A moment hierarchy for spins 1 on a polyhedron of 4 triangles, 12 quadrilaterals and 4 hexagons

All 24 sites have spin s = 1. H = Σ J Sᵢ·Sⱼ over 42 bonds:
J = 1 on the path 1–2–…–24, 1–5, 1–14, 2–15, 3–5, 3–8, 4–7, 6–8, 6–10, 9–16, 11–14, 11–16, 12–21, 13–20, 15–18, 17–24, 19–23, 19–24, 20–22, 21–24
It has 2.8×10¹¹ states and 8 site symmetries. Enclose its ground-state energy E₀.

Bounds are rounded outwards (lower ones down, upper ones up). Gaps and percentages come from the printed bounds.

Luttinger–Tisza. As a matrix, J + diag(μ) ⪰ 0 for μ = 2.94 on {1,2,9,10,12,13,17,18}, 3.07 on {3,5,6,8,19,20,21,24}, 1.72 on {4,7,22,23} and 3.99 on {11,14,15,16}. Then H + ½Σ μSᵢ² is a sum of squares, and E₀ ≥ −½Σ μ s(s+1) = −½(8×2.94×2 + 8×3.07×2 + 4×1.72×2 + 4×3.99×2) ≥ −70.920. With s² instead, unentangled states have ⟨H⟩ ≥ −35.460.

Or split H into solvable pieces and their symmetry images, and add up the minima. S(A) sums the spins on the sites A:
  0.5 S₃·S(2,4,5,8) ≥ −0.5×1×(4 + 1) = −2.5 [8 images]
  0.5 S₁₁·S(10,12,14,16) ≥ −0.5×1×(4 + 1) = −2.5; likewise S₁₄·S(1,11,13,15), S₁₅·S(2,14,16,18) and S₁₆·S(9,11,15,17)
  0.5 S₁·S(2,5,14) ≥ −0.5×1×(3 + 1) = −2 [8 images]
  0.5 S₄·S(3,5,7) ≥ −0.5×1×(3 + 1) = −2; likewise S₇·S(4,6,8), S₂₂·S(20,21,23) and S₂₃·S(19,22,24)
Pairs in several pieces get their full J: 2×0.5 = 1 on 1–2, 1–5, 1–14, 3–4, 3–5, 3–8, 4–7, 11–14 (and pairs equivalent by symmetry). So E₀ ≥ −8×2.5 − 4×2.5 − 8×2 − 4×2 = −54. Luttinger–Tisza's optimum would make 0.5 S₁₁·S(10,12,14,16) ≈ −4.0, below its minimum.

Singlets on 1–2, 3–8, 4–7, 5–6, 9–16, 10–11, 12–21, 13–14, 15–18, 17–24, 19–23, 20–22 give E₀ ≤ −12×2 = −24.

Matrix-product states of spin 0 keeping 10, 30, 100 and 300 multiplets (26 s) certify E₀ ≤ −44.896, −45.125, −45.137 and −45.136. From below, minimize ⟨H⟩ over moments that obey ⟨O†O⟩ ≥ 0 for O in a growing span of operators, and two commutator conditions that any ground state meets. Quadratics are Sᵢ·Sⱼ, Sᵢ×Sⱼ and the symmetric traceless tensors SᵢᵃSⱼᵇ (also with i = j). Gaps are relative to the best trial energy, −45.137:
  the identity and the 24 spins, which is Luttinger–Tisza with the best μ (42 moments, <0.1 s): E₀ ≥ −70.899, gap 57%
  + quadratics on the 42 bonds (547 moments, 0.4 s): E₀ ≥ −46.874, gap 3.8%
  + quadratics on 108 pairs within distance 2 (2126 moments, 8 s): E₀ ≥ −46.347, gap 2.7%
  + ⟨[H, Sᵢ·Sⱼ×Sₖ]⟩ = 0 on connected sites (2126 moments, 8 s): E₀ ≥ −46.336, gap 2.7%
  + ⟨[O†, [H, O]]⟩ ≥ 0 on bonds (2126 moments, 10 s): E₀ ≥ −46.335, gap 2.7%
So −1.9307 ≤ E₀/24 ≤ −1.8807. Entanglement gains at least −35.46 + 45.137 = 9.677, and the enclosure's width, 1.198, is 12% of that.

The quadratics gain 24.552 in reaching −46.347. That bound falls to −48.345 (8% of the gain lost) without Sᵢ·Sⱼ, falls to −57.563 (46% of the gain lost) without Sᵢ×Sⱼ and falls to −46.361 (under 1% of the gain lost) without the tensors.

Uncertified mean ⟨Sᵢ·Sⱼ⟩ in the last relaxation (trial state in brackets), for 58 of the 276 pairs:
  distance 1: −1.309 (−1.293) on 4 pairs like 1–2, −1.243 (−1.212) on 8 pairs like 1–5, −1.199 (−1.177) on 8 pairs like 1–14, −0.603 (−0.473) on 8 pairs like 3–4, −0.870 (−0.929) on 4 pairs like 3–5, −1.294 (−1.294) on 4 pairs like 3–8, −1.706 (−1.768) on 2 pairs like 4–7
  distance 2: 0.815 (0.828) on 8 pairs like 1–3
  distance 3: −0.133 (−0.106) on 8 pairs like 1–7
  distance 4: 0.814 (0.775) on 4 pairs like 1–9
The pieces' gap of 20% arises as the trial state's unrounded correlations give 0.5 S₃·S(2,4,5,8) ≈ −1.95 against −2.5, 0.5 S₁₁·S(10,12,14,16) ≈ −2.33 against −2.5, 0.5 S₁·S(2,5,14) ≈ −1.84 against −2 and 0.5 S₄·S(3,5,7) ≈ −1.36 against −2.

With ⟨H⟩ at most the trial energy, quadratics and commutators certify that in any ground state ⟨Sᵢ·Sⱼ⟩, averaged over the 8 pairs like 3–4, is in [−0.97, −0.182], out of [−2, 1]. Likewise S(S+1) ≤ 13, so the total spin is at most 3.